Four protons and seven neutrons in the 0f7/2 shell with a Gaussian force: bounds on the lowest I = 1/2, T = 3/2 level

Four protons and seven neutrons occupy one j = 7/2 orbit, a finite basis of 16 states, as in the simplest model of ⁵¹Cr on a ⁴⁰Ca core. In MeV,
H = −2 n₀ − 1.28 n₁ − 0.73 n₂ − 0.59 n₃ − 0.39 n₄ − 0.52 n₅ − 0.25 n₆ − 0.99 n₇,
where n_J counts the pairs of angular momentum J = 0, …, 7 (isospin 1 for even J, 0 for odd). The pair energies come, scaled and rounded, from an attraction ∝ exp(−r²/μ²) that is the same in all partial waves, with μ = 0.5 in units of the oscillator length. Bound E, the lowest of the two levels with total spin I = 1/2 and isospin T = 3/2.

Bounds are rounded outwards (lower ones down, upper ones up), and the certificate's collected terms down. Gaps and percentages come from the printed numbers.

⟨H⟩ depends only on the mean n_J ≥ 0, so minimizing it under any conditions that every state obeys bounds E from below. There are 11·10/2 = 55 pairs, so E ≥ 55·(−2) = −110. Written as a sum over pairs, T² fixes Y = n₀ + n₂ + n₄ + n₆ at T(T + 1)/2 + 3·11·9/8 = 39. Likewise I² fixes X = 2 n₁ + 6 n₂ + 12 n₃ + 20 n₄ + 30 n₅ + 42 n₆ + 56 n₇ at I(I + 1) + 11·9·j(j + 1) = 3/4 + 6237/4 = 1560. These sum rules give −66.18, at n₀ = 487/21, n₆ = 332/21 and n₇ = 16.

The square of the rank-k multipole operator (k = 2, …, 7) can't be negative. Recoupled into pairs, it is G_k = 11 + 2 Σ R_k(J) n_J ≥ 0, with R_k(J) = −8(−1)^J{7/2 7/2 J; 7/2 7/2 k} (a 6j symbol). The isovector one (k ≥ 1) is G′_k = 33 + 2 (Σ_(J even) − 3 Σ_(J odd)) R_k(J) n_J ≥ 0. The five holes form pairs too. In a channel of w = 2J + 1 (singlet) or 3(2J + 1) (triplet) states, reordering the operators counts h_J = n_J + w(1 − 2·11/16) ≥ 0 of them, so n₀ ≥ 9/8, n₁ ≥ 9/8, n₂ ≥ 45/8, n₃ ≥ 21/8, n₄ ≥ 81/8, n₅ ≥ 33/8, n₆ ≥ 117/8 and n₇ ≥ 45/8. The SO(5) quasi-spin Casimir gives n₀ = [(11 − v)(11 − v)/4 + t(t + 1) − 15/4]/8 at seniority v and reduced isospin t. State counting allows (v, t) = (3, 1/2) and (5, 3/2), with n₀ = 13/8 and 9/8, so n₀ ≤ 13/8.

Of these 22 inequalities the minimum violates 13. Each step imposes the violated one that raises the bound most. Only the closest runners-up are named, and bounds come from the unrounded minima.
1. Imposing n₀ ≤ 13/8 gives E ≥ −40.52, at n₀ = 13/8, n₂ ≈ 25.16, n₆ ≈ 12.22 and n₇ = 16. In its place, G₇ (which was −35) would give −49.32, G′₃ (which was −50) would give −50.45 and G₃ (which was −45) would give −51.73.
2. Imposing n₅ ≥ 33/8 gives E ≥ −37.15, at n₀ = 13/8, n₂ ≈ 22.18, n₅ = 33/8, n₆ = 547/36 and n₇ = 95/8. In its place, n₃ ≥ 21/8 would give −37.93, G′₁ (which was −78) would give −38.09 and G₇ (which was −16) would give −38.21.
3. Imposing n₃ ≥ 21/8 gives E ≥ −34.56, at n₀ = 13/8, n₂ = 683/36, n₃ = 21/8, n₅ = 33/8, n₆ ≈ 18.40 and n₇ = 37/4. In its place, G₇ (which was −13) would give −35.27.
4. Imposing n₄ ≥ 81/8 gives E ≥ −33.00, at n₀ = 13/8, n₂ ≈ 12.78, n₃ = 21/8, n₄ = 81/8, n₅ = 33/8, n₆ ≈ 14.47 and n₇ = 37/4. In its place, G₄ (which was −8.0) would give −33.18.
5. G′₁ = 33 − (126 n₀ − 354 n₁ + 102 n₂ − 234 n₃ + 46 n₄ − 18 n₅ − 42 n₆ + 294 n₇)/63 is −20.9 there. Imposing G′₁ ≥ 0 gives E ≥ −32.35, at n₀ = 13/8, n₁ ≈ 1.527, n₂ ≈ 10.495, n₃ = 21/8, n₄ = 81/8, n₅ = 33/8, n₆ ≈ 16.755 and n₇ ≈ 7.723. In its place, G₇ (which was −4.4) would give −32.36.
Now all 22 hold. For a certificate, subtract the conditions with rounded multipliers, collect terms, and give all 55 pairs the lowest coefficient:
H ≥ H − 1.19 (13/8 − n₀) − 0.6096 h₅ − 0.6363 h₃ − 0.1533 h₄ − 0.03135 G′₁ − 0.7316 (Y − 39) − 0.01134 (X − 1560)
≥ 48.9915 − 1.4789 n₀ − 1.4789 n₁ − 1.4789 n₂ − 1.4789 n₃ − 1.4789 n₄ − 1.4788 n₅ − 1.4788 n₆ − 1.4788 n₇
≥ 48.9915 − 55·1.4789 ≥ −32.35.
Leaving out one group at a time, the linear program falls to −33.97 without seniority, to −33.55 without the hole pairs and to −32.36 without the G′_k, and can spare the even-rank G_k or the odd-rank G_k.

Trial states in this sector bound E from above. One of greatest G₂, with n_J ≈ 1.31, 1.45, 8.57, 3.44, 11.96, 4.52, 17.16, 6.59, gives E ≤ −30.59. The best I = 1/2, T = 3/2 vector in 51 determinants (30 ms), with n_J ≈ 1.46, 1.52, 7.81, 3.58, 12.77, 4.26, 16.96, 6.63, gives E ≤ −30.68. The best vector's excess of 1.67 MeV over −32.35 comes from the certificate's terms (multiplier times value in the unrounded state), led by 0.6363·0.959 for h₃ (37%), 0.1533·2.65 for h₄ (24%), 0.03135·11.5 for G′₁ (22%), 1.19·0.162 for (13/8 − n₀) (12%) and 0.6096·0.136 for h₅ (5%).

For O of the form a†a†a† (T1) or a†a†a (T2), the three-body terms of O†O + OO† ≥ 0 cancel, which leaves 37 matrix conditions on the n_J, of size ≤ 8. Step 5 violates nine, above all T2 at rank 7/2 and isospin 1/2. That one implies −74 n₀ + 199 n₁ − 57 n₂ + 137 n₃ − 6 n₄ + 19 n₅ + 22 n₆ − 56 n₇ ≥ 0, where step 5 has −101, and this cut alone gives −32.23. With all 37, a minimum (uncertified) has n_J ≈ 1.63, 1.97, 9.25, 2.63, 11.07, 4.13, 17.06, 7.28.
conditions | E ≥ | gap | time
sum rules | −66.18 | 2029% | <1 ms
linear program | −32.35 | 95% | 2 ms
+ T1 | −32.35 | 95% | 20 ms
+ T2 | −32.01 | 76% | 40 ms
Gaps to the upper bound are shares of the 1.75 MeV spread of the pair energies. So −32.01 ≤ E ≤ −30.68 MeV, with the lower bound from the T2 row, whose own certificate isn't printed.

Nearby spins have these numbers of levels, two lower bounds and upper bound.
I | levels | linear program | + T1, T2 | E ≤
1/2 | 2 | −32.35 | −32.01 | −30.68
3/2 | 4 | −32.73 | −32.42 | −31.08
5/2 | 5 | −32.68 | −32.37 | −31.12
7/2 | 6 | −33.32 | −33.09 | −32.33
9/2 | 6 | −32.52 | −32.20 | −31.15
11/2 | 6 | −32.40 | −32.07 | −31.29
13/2 | 5 | −31.80 | −31.51 | −30.55
15/2 | 4 | −32.08 | −31.76 | −31.09
The lowest T = 3/2 level lies at or below −32.33. Run on all 12 possible spins, listed or not, the linear program leaves I ≤ 11/2 for it, the least bound among the rest being −32.08 at I = 15/2. Adding T1 and T2 leaves I = 3/2, 5/2 or 7/2, the least bound among the rest being −32.20 at I = 9/2.